A one-dimensional cluster A₂BC with contact forces

The real line holds two bosons A of mass 1, one particle B of mass 1 and one particle C of mass 2. H = Σpᵢ²/2mᵢ + Σgᵢⱼδ(xᵢ − xⱼ) over six pairs (ħ = 1), where g(AA) = 1, g(AB) = −3, g(AC) = 1 and g(BC) = −4. Is A₂BC stable, and where is the bottom E of its spectrum?

Decimal bounds, including those on the margin of stability, are rounded outwards (lower ones down, upper ones up). Percentages come from the printed bounds.

A pair of reduced mass μ has the cusp exp(−κ|x|), with κ = −μg: κ(AA) = −1 × 1/2 = −1/2, κ(AB) = 3 × 1/2 = 3/2, κ(AC) = −1 × 2/3 = −2/3 and κ(BC) = 4 × 2/3 = 8/3. So AB is bound at −½ × 3/2 × 3 = −9/4 and BC is bound at −½ × 8/3 × 4 = −16/3.

Hall–Post: the internal kinetic energy is the sum of the pairs' relative ones with weights (mᵢ + mⱼ)/5, and each weight divides that pair's energy. Dropping the AA and AC repulsion leaves E ≥ −2 × (9/4)/(2/5) − (16/3)/(3/5) = −725/36 ≥ −20.1389.

Barta: E is at least the least Hψ/ψ of any positive ψ. The product ψ of the six cusps cancels every δ, and decays in each gap at the rate a = Σκ of the pairs spanning it. With vᵢ = −∂ᵢ ln ψ/mᵢ, the six orderings up to reflection have
ordering | a | v | Hψ/ψ = −Σ½mv² | probability
AABC | 1/3, 5/3, 4/3 | −1/3, −4/3, 1/3, 2/3 | −1/18 − 8/9 − 1/18 − 4/9 = −13/9 | 17/71
AACB | 1/3, 5/3, 17/3 | −1/3, −4/3, −2, 17/3 | −1/18 − 8/9 − 4 − 289/18 = −21 | 4/71
ABAC | 1/3, 3, 4/3 | −1/3, −8/3, 5/3, 2/3 | −1/18 − 32/9 − 25/18 − 4/9 = −49/9 | 85/639
ABCA | 1/3, 3, 1/3 | −1/3, −8/3, 4/3, 1/3 | −1/18 − 32/9 − 16/9 − 1/18 = −49/9 | 340/639
ACAB | 1/3, 3, 17/3 | −1/3, −4/3, −8/3, 17/3 | −1/18 − 16/9 − 32/9 − 289/18 = −193/9 | 20/639
BAAC | 17/3, 3, 4/3 | −17/3, 8/3, 5/3, 2/3 | −289/18 − 32/9 − 25/18 − 4/9 = −193/9 | 5/639
The least value, in ACAB and BAAC, proves E ≥ −193/9 ≥ −21.4445. The probabilities go as 1/Πa, and averaging gives E ≤ −3827/639 ≤ −5.9890.

The v need not be a gradient. Squaring ∂ᵢ + mᵢvᵢ proves E ≥ −max Σ½mv² whenever the separation speeds of two neighbours, before and after their exchange, add up to at least −2g: −2 for AA, 6 for AB, −2 for AC and 8 for BC. The optimum rounds to this, with v reversed and negated in mirror images.
ordering | v | Σ½mv²
AABC | −1.36, −2.36, −0.77, 2.25 | 9.06855
AACB | −0.06, −1.06, −1.28, 3.7 | 9.047
ABAC | −2.44, −2.08, 2.33, 1.1 | 9.06445
ABCA | −2.4, −2.21, 1.79, 1.02 | 9.04635
ACAB | 0, −0.56, −2.34, 3.47 | 9.07185
BAAC | −3.43, 2.21, 1.21, 0 | 9.05655
In ABCA, for instance, AB has 0.19 + 5.81 = 6 with BACA, BC has 4 + 4 = 8 with ACBA and CA has −0.77 − 1.23 = −2 with ABAC. Hence E ≥ −9.07185.

For an upper bound, let the rate in a gap depend freely on the two groups that it separates: a = 1.2 for A–ABC, 4.6 for B–A₂C, 2.8 for C–A₂B, 2.5 for A₂–BC and 3.7 for AB–AC.
ordering | probability | v | Σ½mv² | contacts Σga
AABC | 0.2248 | −1.2, −1.3, −0.3, 1.4 | 3.570 | 1.2 − 7.5 − 11.2 = −17.5
AACB | 0.1368 | −1.2, −1.3, −1.05, 4.6 | 13.25 | 1.2 + 2.5 − 18.4 = −14.7
ABAC | 0.1519 | −1.2, −2.5, 0.9, 1.4 | 6.210 | −3.6 − 11.1 + 2.8 = −11.9
ABCA | 0.3544 | −1.2, −2.5, 1.25, 1.2 | 6.128 | −3.6 − 14.8 + 1.2 = −17.2
ACAB | 0.0925 | −1.2, −1.25, −0.9, 4.6 | 13.27 | 1.2 + 3.7 − 13.8 = −8.9
BAAC | 0.0396 | −4.6, 0.9, 0.9, 1.4 | 13.35 | −13.8 + 3.7 + 2.8 = −7.3
The unrounded entries give E ≤ −7.4750, and sums of 3, 8 and 24 such functions, with identical particles told apart and then symmetrized, give −7.6531, −7.8246 and −7.8842 (1.5 s).

Against E ≤ −7.8842, relative gaps are 155% for Hall–Post, 172% for Barta and 15% for the unrounded v, whose bound is −9.0577 (20 ms). Dropping the AA repulsion lowers that to −9.551. Dropping the AC repulsion lowers that to −10.531. Uncertified, the optimum's multipliers (and the trial state) give probability 0.267 (0.336) to ABCA, 0.151 (0.203) to AABC and 0.184 (0.160) to AACB, the trial state's three likeliest orderings, while ⟨δ⟩ is 0.33 (0.53) for AA, 1.51 (1.25) for AB, 0.48 (0.80) for AC and 2.59 (2.59) for BC.

The same bound on the fragments gives thresholds of at least −7.4048 for A + ABC, −16/3 for A₂ + BC, at least −4.2122 for C + A₂B, −9/4 for AB + AC and 0 for B + A₂C. So A₂BC is stable, by at least 0.4794, or about 6.1% of |E|.